A lower bound from overlapping impurity models for a 15-site piece of the square lattice in the attractive Hubbard model

The sites, with one orbital each, lie on a square grid:

 1   2   3   4
 5       6   7   8
 9  10      11  12
    13  14  15

The 17 nearest-neighbour bonds are 1–2–3–4, 6–7–8, 9–10, 11–12, 13–14–15, 1–5, 3–6, 4–7, 5–9, 7–11, 8–12, 10–13 and 11–15. The Hamiltonian is H = −t Σ hᵢⱼ + U Σ nᵢ↑nᵢ↓, where hᵢⱼ = Σσ (c†ᵢσ cⱼσ + h.c.) hops along a bond. Here t = 1 and U = −2, so energies are in units of t.

We bound E₀, the lowest energy of this finite lattice model with 15 electrons, by writing H as small impurity models plus free electrons.

Bounds are rounded outwards (lower ones down, upper ones up). Gaps and their percentages come from the printed numbers.

The one-electron levels are ±2.564, ±1.895, ±1.863, ±1.332, ±1.125, ±0.537, ±0.194 and 0, so 15 free electrons leave an open shell, with one in the orbital at 0. The best determinant found gives −26.684 and a matrix-product state of bond dimension 320 gives E₀ ≤ −27.559. The difference, 0.875, serves as the correlation energy.

Let P be the spin-summed density matrix of free electrons at a temperature τ. For τ = 0.5, the best of seven tried for single sites, the chemical potential is 0.00 and the occupations, each rounded from its full value, are 1.99, 1.96, 1.95, 1.87, 1.81, 1.49, 1.19, 1.00, 0.81, 0.51, 0.19, 0.13, 0.05, 0.04 and 0.01. In P, site i is tied to just one other orbital, its bath fᵢ ∝ Σ Pᵢⱼcⱼ over j ≠ i. Since −2n↑n↓ = −(n − 1)² − (n − 1), we take from H, for each site, the two-orbital piece −(nᵢ − 1)² − vΣσ(c†ᵢσfᵢσ + h.c.), with fᵢ normalized. What remains has no interaction, and the lowest energies of all the parts add up to a lower bound, although the fᵢ overlap. A piece's lowest energy is −0.5 − √(0.25 + 4v²). Below, fᵢ is row i of 100P, rounded and without its smallest entries, for the first of the equivalent sites; v is tuned; and the slack is the piece's mean in the symmetry-averaged trial state less its bound.

sites | fᵢ ∝ | v | energy ≥ | slack
1 | 57c₂ + 56c₅ − 9c₁₀ − 7c₄ − 7c₆ | 0.48 | −1.5825 | 0.117
2 | 57c₁ + 51c₃ − 13c₇ − 10c₉ + 5c₁₂ | 0.48 | −1.5825 | 0.102
3 | 51c₂ + 45c₄ + 45c₆ − 10c₈ − 8c₅ − 8c₁₁ | 0.46 | −1.5471 | 0.141
4, 6 | 45c₃ + 43c₇ − 12c₁₂ − 7c₁ − 4c₁₅ | 0.24 | −1.1932 | 0.130
5 | 56c₁ + 56c₉ − 9c₁₃ − 8c₃ + 3c₇ | 0.45 | −1.5296 | 0.121
7 | 43c₄ + 43c₆ + 41c₈ + 35c₁₁ − 13c₂ − 5c₁₄ + 3c₅ | 0.43 | −1.4948 | 0.147
8 | 54c₁₂ + 41c₇ − 15c₁₅ − 10c₃ + 4c₁₃ | 0.36 | −1.3766 | 0.125
9 | 56c₅ + 56c₁₀ − 10c₂ − 9c₁₄ | 0.48 | −1.5825 | 0.107
10 | 56c₉ + 56c₁₃ − 9c₁ − 9c₁₅ | 0.47 | −1.5648 | 0.131
11 | 53c₁₅ + 45c₁₂ + 35c₇ − 9c₁₃ − 8c₃ | 0.38 | −1.4098 | 0.153
12 | 54c₈ + 45c₁₁ − 12c₄ − 12c₆ − 7c₁₄ + 5c₂ | 0.41 | −1.4605 | 0.120
13 | 56c₁₀ + 56c₁₄ − 9c₅ − 9c₁₁ + 4c₈ | 0.48 | −1.5825 | 0.093
14 | 56c₁₃ + 56c₁₅ − 9c₉ − 7c₁₂ − 5c₇ | 0.44 | −1.5122 | 0.136
15 | 56c₁₄ + 53c₁₁ − 15c₈ − 9c₁₀ − 4c₄ − 4c₆ | 0.53 | −1.6721 | 0.079

The 15 pieces add up to at least −22.2839. H's one-body matrix less theirs has eigenvalues e = ±1.5963, ±0.8152, ±0.7638, ±0.3640, ±0.1824, ±0.0020, ±0.0014 and 0, and the remainder is Σ e(n − 1) over those orbitals. With 15 electrons Σ e(n − 1) is at least −7.451, so E₀ ≥ −7.451 − 22.2839 = −29.7349. The 15 pieces' slacks add up to 1.832, which is 84% of the 2.1759 between this and the upper bound.

With P unrounded, τ sets how far the baths reach. A piece can also be a bond with its baths (orthogonalized to it and each other), any one-body terms and tuned shares of U. Each bound is found and verified in about 0.3 s for sites and 2.1 s for bonds, and gaps are shares of the correlation energy.

τ | neighbours' share of Σ Pᵢⱼ², i ≠ j | E₀ ≥ from 15 sites | gap | E₀ ≥ from 17 bonds | gap
0.1 | 84% | −30.650 | 353% | −29.458 | 217%
0.2 | 89% | −30.165 | 298% | −29.147 | 181%
0.3 | 92% | −29.895 | 267% | −28.952 | 159%
0.5 | 96% | −29.738 | 249% | −28.759 | 137%
0.7 | 98% | −29.831 | 260% | −28.714 | 132%
1 | 99% | −30.034 | 283% | −28.770 | 138%
2 | 99.9% | −30.277 | 311% | −28.866 | 149%

Without baths, the bounds and gaps are −34.019 (738%) for sites, −32.450 (559%) for bonds, −30.470 (333%) for triples and −29.182 (185%) for connected sets of four. At best, −28.714 ≤ E₀ ≤ −27.559. At other U, the best of those temperatures give:

U | best determinant | E₀ ≤ | τ | E₀ ≥ from sites | gap | τ | E₀ ≥ from bonds | gap
−0.5 | −20.833 | −20.895 | 0.2 | −21.429 | 861% | 0.1 | −21.198 | 489%
−1 | −22.717 | −22.941 | 0.3 | −24.094 | 515% | 0.3 | −23.647 | 315%
−4 | −36.282 | −38.169 | 1 | −41.714 | 188% | 1 | −39.943 | 94%
−8 | −61.143 | −62.855 | 2 | −67.649 | 280% | 2 | −65.978 | 182%